Inner projections for a two-electron quantum dot, with screened Coulomb repulsion

Two electrons in ℝ² have H = ½(p₁² + p₂² + r₁² + r₂²) + V in oscillator units, with V = 1/(0.25r + r³) at distance r. E is the second level with relative angular momentum 0 (a singlet) and an unexcited centre of mass.

Bounds are rounded outwards (lower ones down, upper ones up). Gaps come from the printed numbers.

Write the state as f(r) times the free exp(−r²/4). On f, H = 2 + K + V, and means ⟨…⟩ have the weight r exp(−r²/2). Here Krᵏ = k rᵏ − k² rᵏ⁻², so Kr = −1/r + r, Kr² = −4 + 2r² and Kr³ = −9r + 3r³. Its levels are 0, 2, 4, 6, … ⟨Krᵏ⟩ = 0 and ⟨r⟩ = μ = √(π/2) ≈ 1.253314 give ⟨r⁻¹⟩ = μ, ⟨r²⟩ = 2, ⟨r³⟩ = 3μ, ⟨r⁴⟩ = 8, ⟨r⁵⟩ = 15μ, ⟨r⁶⟩ = 48, ⟨r⁷⟩ = 105μ, ⟨r⁸⟩ = 384 and ⟨r⁹⟩ = 945μ.

Schwarz's inequality gives V ≥ |g⟩⟨g|/⟨g²/V⟩ for any g. Choosing g = (K − ε)f makes this weaker repulsion solvable: it lifts as many of K's levels above ε as the quadratic form G = ⟨fg⟩ + ⟨g²/V⟩ has negative directions. Try f = 1 − (1/2)r², with Kf = 2 − r² and 1/V = 0.25r + r³:
⟨f²⟩ = ⟨1 − r² + (1/4)r⁴⟩ = 1 − 2 + 2 = 1
⟨(0.25r + r³)f²⟩ = ⟨(1/4)r + (3/4)r³ − (15/16)r⁵ + (1/4)r⁷⟩ = (1/4)μ + (9/4)μ − (225/16)μ + (105/4)μ = (235/16)μ.
So G ≈ 18.408(ε − 2)² − 1.0000(ε − 2), negative from 2.000 to 2.054. Hence E − 2 ≥ 2.054.

At ε = 2.846, one of two levels must be lifted:
f = 1 + 17.6r − 3.05r² − 3.23r³
g = −17.6/r + 9.354 − 3.4196r + 2.5803r² − 0.49742r³
⟨fg⟩ ≈ ⟨−17.6/r − 300.406 + 214.891r − 29.2864r² + 25.1322r³ − 5.5792r⁴ − 6.81724r⁵ + 1.60667r⁶⟩ ≈ −112.891
⟨g²/V⟩ ≈ ⟨77.44/r − 82.3152 + 361.727r − 367.961r² + 227.236r³ − 161.539r⁴ + 79.9901r⁵ − 27.5947r⁶ + 10.1218r⁷ − 2.56699r⁸ + 0.247427r⁹⟩ ≈ 112.837.
G ≈ −0.054 < 0, so E − 2 ≥ 2.846. Bazley's projection on 2, 3, 4, 8 and 16 of K's eigenfunctions gives 2.110, 2.254, 2.388, 2.681 and 2.808.

Building f from the first n of 1, r, r², …, with Rayleigh–Ritz in the same, encloses E − 2. Gaps are relative to V's shift of this level, about 0.868.
n | lower | upper | gap | time
3 | 2.43 | 2.99 | 65% | 40 ms
4 | 2.846 | 2.870 | 2.8% | 10 ms
6 | 2.8643 | 2.8677 | 0.39% | 20 ms
8 | 2.86725 | 2.86754 | 0.033% | 30 ms
12 | 2.867511 | 2.867533 | 0.0025% | 60 ms
16 | 2.8675307 | 2.8675323 | 0.00018% | 0.12 s
24 | 2.867532228 | 2.867532242 | 1.6×10⁻⁶% | 0.27 s
So 4.867532228 ≤ E ≤ 4.867532242.